Order of two Bloch levels at Γ in a hexagonal lattice with space group P6̄c2

A particle in the infinite continuum has H = −∇² + V, with

V = 0.4 C₁ − 0.3 C₂ + 0.5 C₃
C₁ = cos x + cos y + cos(x − y)
C₂ = [sin x − sin y − sin(x − y)] cos 2z
C₃ = [sin(2x − y) − sin(x − 2y) − sin(x + y)] sin z

The coordinates are the phases bᵢ·r of the cell's reciprocal basis, so ∇² = ∂x² + ∂x∂y + ∂y² + 0.25∂z², with energies in units of ħ²b₁²/2m. Reciprocal vectors G = (h, j, l) have integer entries, and |G|² = h² + hj + j² + 0.25l².

At Bloch vector k = (0, 0, 0), sector A is even under (x, y, z) → (x, y, −z + π), and odd under (−x + y, y, z + π) and (−y, −x, z + π). Sector B is odd under (−x + y, y, z + π) and (−x + y, −x, −z + π). Bound their lowest levels, E_A and E_B, and Δ = E_B − E_A.

Bounds are rounded outwards (lower ones down, upper ones up), and each term in a sum's upper bound is rounded up. Percentages, and bounds on Δ for this V, come from the printed numbers.

Term by term V ≥ −(0.4×3 + 0.3×3 + 0.5×3) = −3.6, and subdividing the cell proves V ≥ v = −1.48.

Sector A has symmetrized waves of kinetic energy 0.25, 1.25, 1.25, …, of which six are needed.

function | kinetic energy t | mean square
f₁ = sin z | 0.25 | 1/2
f₂ = [sin x − sin y − sin(x − y)] sin z | 1.25 | 3/4
f₃ = [cos x + cos y + cos(x − y)] sin z | 1.25 | 3/4
f₄ = sin(2x − y) − sin(x − 2y) − sin(x + y) | 3 | 3/2
f₅ = [sin x − sin y − sin(x − y)] sin 3z | 3.25 | 3/4
f₆ = [sin(2x − y) − sin(x − 2y) − sin(x + y)] cos 2z | 4 | 3/4

C₁f₁ = f₃
C₂f₁ = −(1/2) f₂ + (1/2) f₅
C₃f₁ = (1/2) f₄ − (1/2) f₆
Vf₁ = 0.15 f₂ + 0.4 f₃ + 0.25 f₄ − 0.15 f₅ − 0.25 f₆

So f₁ has energy θ = 0.25, and squared couplings (after normalization) w₂ = 0.15²×(3/2) = 0.03375, w₃ = 0.4²×(3/2) = 0.24, w₄ = 0.25²×3 = 0.1875, w₅ = 0.15²×(3/2) = 0.03375 and w₆ = 0.25²×(3/2) = 0.09375. W = V − v is nonnegative with mean 1.48 in f₁, so Cauchy–Schwarz gives W ≥ |Wf₁⟩⟨Wf₁|/⟨f₁, Wf₁⟩ (Aronszajn). This rank-one term lifts the lowest level of −∇² + v from −1.23 to at least E, for any E between that and the next level, −0.23, at which Σ w/(t + v − E) ≤ 1.48²/(E + 1.23) − 1.48. At E = −0.46 the left side is 0.27375/0.23 + 0.1875/1.98 + 0.03375/2.23 + 0.09375/2.98 ≤ 1.191 + 0.095 + 0.016 + 0.032 = 1.334 and the right is at least 1.364, so E_A ≥ −0.46. V averages 0.4 in f₃, so f₁ + u f₃ has energy (0.25 + 1.2 u + 2.475 u²)/(1 + 1.5 u²), and u = −0.26 gives E_A ≤ 0.10.

Sector B starts at t = 0.25, 1.25, 1.25, …, of which five are needed.

function | t | mean square
g₁ = cos z | 0.25 | 1/2
g₂ = [cos x + cos y + cos(x − y)] cos z | 1.25 | 3/4
g₃ = [sin x − sin y − sin(x − y)] cos z | 1.25 | 3/4
g₄ = [sin x − sin y − sin(x − y)] cos 3z | 3.25 | 3/4
g₅ = [sin(2x − y) − sin(x − 2y) − sin(x + y)] sin 2z | 4 | 3/4

C₁g₁ = g₂
C₂g₁ = (1/2) g₃ + (1/2) g₄
C₃g₁ = (1/2) g₅
Vg₁ = 0.4 g₂ − 0.15 g₃ − 0.15 g₄ + 0.25 g₅

Here θ = 0.25, and w₂ = 0.4²×(3/2) = 0.24, w₃ = 0.15²×(3/2) = 0.03375, w₄ = 0.15²×(3/2) = 0.03375 and w₅ = 0.25²×(3/2) = 0.09375. Now W has mean 1.48, and E = −0.45 lies between −1.23 and −0.23. The sum is 0.27375/0.22 + 0.03375/2.22 + 0.09375/2.97 ≤ 1.245 + 0.016 + 0.032 = 1.293, against 1.48²/0.78 − 1.48 ≥ 1.328, so E_B ≥ −0.45. V averages 0.4 in g₂, so g₁ + u g₂ has energy (0.25 + 1.2 u + 2.475 u²)/(1 + 1.5 u²), and u = −0.26 gives E_B ≤ 0.10.

So far −0.55 ≤ Δ ≤ 0.56, which leaves the order open. Now let P project on a sector's n functions of least kinetic energy, listed above or not. Ritz's upper bound ignores the rest. Schur's lower bound keeps the couplings to them, but lowers V to −1.48 among them. Aronszajn's lowers W = V + 1.48 ≥ 0 to WP(PWP)⁻¹PW, and also bounds the second level, which Temple's inequality needs.

sector | n | Ritz (upper) | Schur | Aronszajn | Temple | (upper − best lower)/splitting | time
A | 1 | 0.25 | −0.61 | −0.46 | no bound | 1372% | 15 ms
A | 3 | 0.04 | −0.14 | −0.12 | −0.53 | 309% | 15 ms
A | 8 | −0.038 | −0.077 | −0.074 | −0.178 | 70% | 11 ms
A | 18 | −0.0620 | −0.0646 | −0.0645 | −0.0828 | 4.8% | 22 ms
A | 42 | −0.064111 | −0.064136 | −0.064135 | −0.064492 | 0.046% | 33 ms
A | 95 | −0.06413299 | −0.06413306 | −0.06413306 | −0.06413464 | 0.00014% | 83 ms
B | 1 | 0.25 | −0.58 | −0.45 | no bound | 1353% | 15 ms
B | 3 | 0.036 | −0.044 | −0.036 | −0.239 | 139% | 10 ms
B | 7 | 0.009 | −0.023 | −0.022 | −0.097 | 60% | 15 ms
B | 19 | −0.0114 | −0.0127 | −0.0126 | −0.0206 | 2.3% | 16 ms
B | 42 | −0.0123917 | −0.0124008 | −0.0124007 | −0.0125355 | 0.017% | 34 ms
B | 94 | −0.01239982 | −0.01239984 | −0.01239984 | −0.01240012 | 3.9×10⁻⁵% | 0.1 s

Hence 0.05173315 ≤ Δ ≤ 0.05173324, and A is lower. Among all the levels at this k (uncertified), E_A is band 2 and E_B is band 3.

First-order perturbation theory gives Δ = 0, missing the splitting. Second order gives 0.25 − 0.27375/1 − 0.1875/2.75 − 0.03375/3 − 0.09375/3.75 ≈ −0.1282 for A, which is provably too low, by about 124% of |Δ|. For B it gives 0.25 − 0.27375/1 − 0.03375/3 − 0.09375/3.75 ≈ −0.0600, which is provably too low, by about 92% of |Δ|.

By Hellmann–Feynman, ⟨C⟩ is a level's slope in that term's amplitude. Every term has mean 0 in f₁ and g₁. The means in the converged states are uncertified, and the last column is proved.

term | mean in state A | in state B | Δ without the term
C₁ | −0.67 | −0.71 | [0.0653, 0.0654]
C₂ | 0.50 | 0.53 | [0.0569, 0.0570]
C₃ | −0.28 | −0.07 | [−0.000001, 0.000001]